The lowest band of a two-dimensional electron in a reversing magnetic field

H = −∂²/∂x² + (−i∂/∂y − A(x))² acts in the continuum plane. The field B = A′ is 1 for x < 0, −0.5 for 0 < x < 1, 0.5 for 1 < x < 2 and 1 for x > 2, and A(0) = 0. Enclose E, the bottom of the spectrum.

Bounds are rounded outwards (lower ones down, upper ones up), and the least values of G and the parabolas' minima are rounded down. Gaps come from the printed numbers.

Here A = x, −½x, ½x − 1 and x − 2 in turn. For ψ = e^(iky)f(x), the potential for f is (A − k)², with lowest level E(k). The commutator of the two velocities gives H ≥ B ≥ −0.5. Keeping some kinetic energy, H ≥ −0.64∂²/∂x² + 0.6B, a potential with steps 0.6, −0.3, 0.3 and 0.6 whose spectrum starts above 0.312.

From above, take f = 35 + 4x − 4x² on −2.5 < x < 3.5, and 0 elsewhere.
x | ∫f² | ∫f′² | ∫Af² | ∫A²f²
−2.5 to 0 | 2875/2 | 1720/3 | −25625/24 | 199375/168
0 to 1 | 6361/5 | 16/3 | −6361/20 | 14787/140
1 to 2 | 5041/5 | 208/3 | −16379/60 | 13191/140
2 to 3.5 | 4293/10 | 504 | 7047/40 | 31347/280
The best k is ⟨A⟩ ≈ −0.3575, with energy 0.2778 + 0.3613 − 0.1278, so E ≤ 0.512.

At k = −0.3, for any continuous F, expanding ∫(f′ + Ff)² ≥ 0 bounds E(k) by the least of G = F′ − F² + (A + 0.3)².
x | F | G | least
below −1 | −0.16 + 0.8x | 0.8644 + 0.856x + 0.36x² | 0.355
−1 to −0.75 | −0.16 + 0.8x | 0.8644 + 0.856x + 0.36x² | 0.368
−0.75 to −0.5 | −0.22 + 0.72x | 0.7616 + 0.9168x + 0.4816x² | 0.344
−0.5 to −0.25 | −0.26 + 0.64x | 0.6624 + 0.9328x + 0.5904x² | 0.343
−0.25 to 0 | −0.29 + 0.52x | 0.5259 + 0.9016x + 0.7296x² | 0.346
0 to 0.25 | −0.29 + 0.36x | 0.3659 − 0.0912x + 0.1204x² | 0.350
0.25 to 0.5 | −0.29 + 0.36x | 0.3659 − 0.0912x + 0.1204x² | 0.348
0.5 to 0.75 | −0.29 + 0.36x | 0.3659 − 0.0912x + 0.1204x² | 0.350
0.75 to 1 | −0.29 + 0.36x | 0.3659 − 0.0912x + 0.1204x² | 0.365
1 to 1.25 | −0.29 + 0.36x | 0.7659 − 0.4912x + 0.1204x² | 0.340
1.25 to 1.5 | −0.39 + 0.44x | 0.7779 − 0.3568x + 0.0564x² | 0.369
1.5 to 1.75 | −0.45 + 0.48x | 0.7675 − 0.268x + 0.0196x² | 0.358
1.75 to 2 | −0.59 + 0.56x | 0.7019 − 0.0392x − 0.0636x² | 0.369
2 to 2.25 | −0.59 + 0.56x | 3.1019 − 2.7392x + 0.6864x² | 0.369
2.25 to 2.5 | −0.5 + 0.52x | 3.16 − 2.88x + 0.7296x² | 0.373
above 2.5 | −1.7 + x | 1 | 1.000
So E(−0.3) ≥ 0.340, against an uncertified estimate of 0.406.

Outside −3 ≤ k ≤ 2.5, |A − k| ≥ 2.5 for 0 ≤ x ≤ 2. Any zero of A − k then has 2.5 magnetic lengths of uniform field on each side. Cut out with Neumann ends, that oscillator starts above 0.98|B|, and the potential is higher everywhere else, so E(k) ≥ 0.98. In between, E(k) − k² is a minimum of functions linear in k, so it's concave and lies above its chords. Fine step potentials bound E(k) at each node:
k | E(k) ≥ | parabola below E back to the last node (rounded) | its minimum
−3 | 0.999 | – | –
−2.2 | 0.998 | k² + 5.1988k + 7.5953 | 0.838 at −2.60
−1.4 | 0.926 | k² + 3.5100k + 3.8800 | 0.799 at −1.76
−0.5 | 0.444 | k² + 1.3644k + 0.8762 | 0.410 at −0.68
−0.3 | 0.405 | k² + 0.6050k + 0.4965 | 0.404 at −0.30
−0.23 | 0.405 | k² + 0.5300k + 0.4740 | 0.403 at −0.265
0 | 0.451 | k² + 0.4300k + 0.4510 | 0.404 at −0.22
0.3 | 0.602 | k² + 0.2033k + 0.4510 | 0.451 at 0
1.1 | 0.953 | k² − 0.9613k + 0.8004 | 0.569 at 0.48
2.5 | 0.999 | k² − 3.5671k + 3.6669 | 0.485 at 1.78
The weakest stretch, −0.3 to −0.23, gives E ≥ 0.403.

Finite elements at k = −0.262 give E ≤ 0.404640. Adding nodes where the bound is weakest, with each E(k) bounded to five places:
nodes | weakest k | lower | gap/max abs(B) | seconds
2 | −0.25 | −6.6 | 7.0 | 1
4 | 1.14 | −0.9 | 1.3 | 2
7 | 0.32 | 0.348 | 0.057 | 2
11 | −0.27 | 0.404559 | 8.1e-5 | 4
12 | −0.26 | 0.404598 | 4.2e-5 | 4
With 12 nodes, the parabolas stay above the unrounded upper bound outside [−0.27, −0.23], so any minimizing k lies there.

At k = −0.262, ⟨x⟩ ≈ 0.74, ⟨(A − k)²⟩ ≈ 0.135 and E″ ≈ 1.4, and the regions hold 0.2344, 0.3651, 0.2986 and 0.1019 of the state (uncertified). The band dips at least 0.595 below the bulk Landau level 1.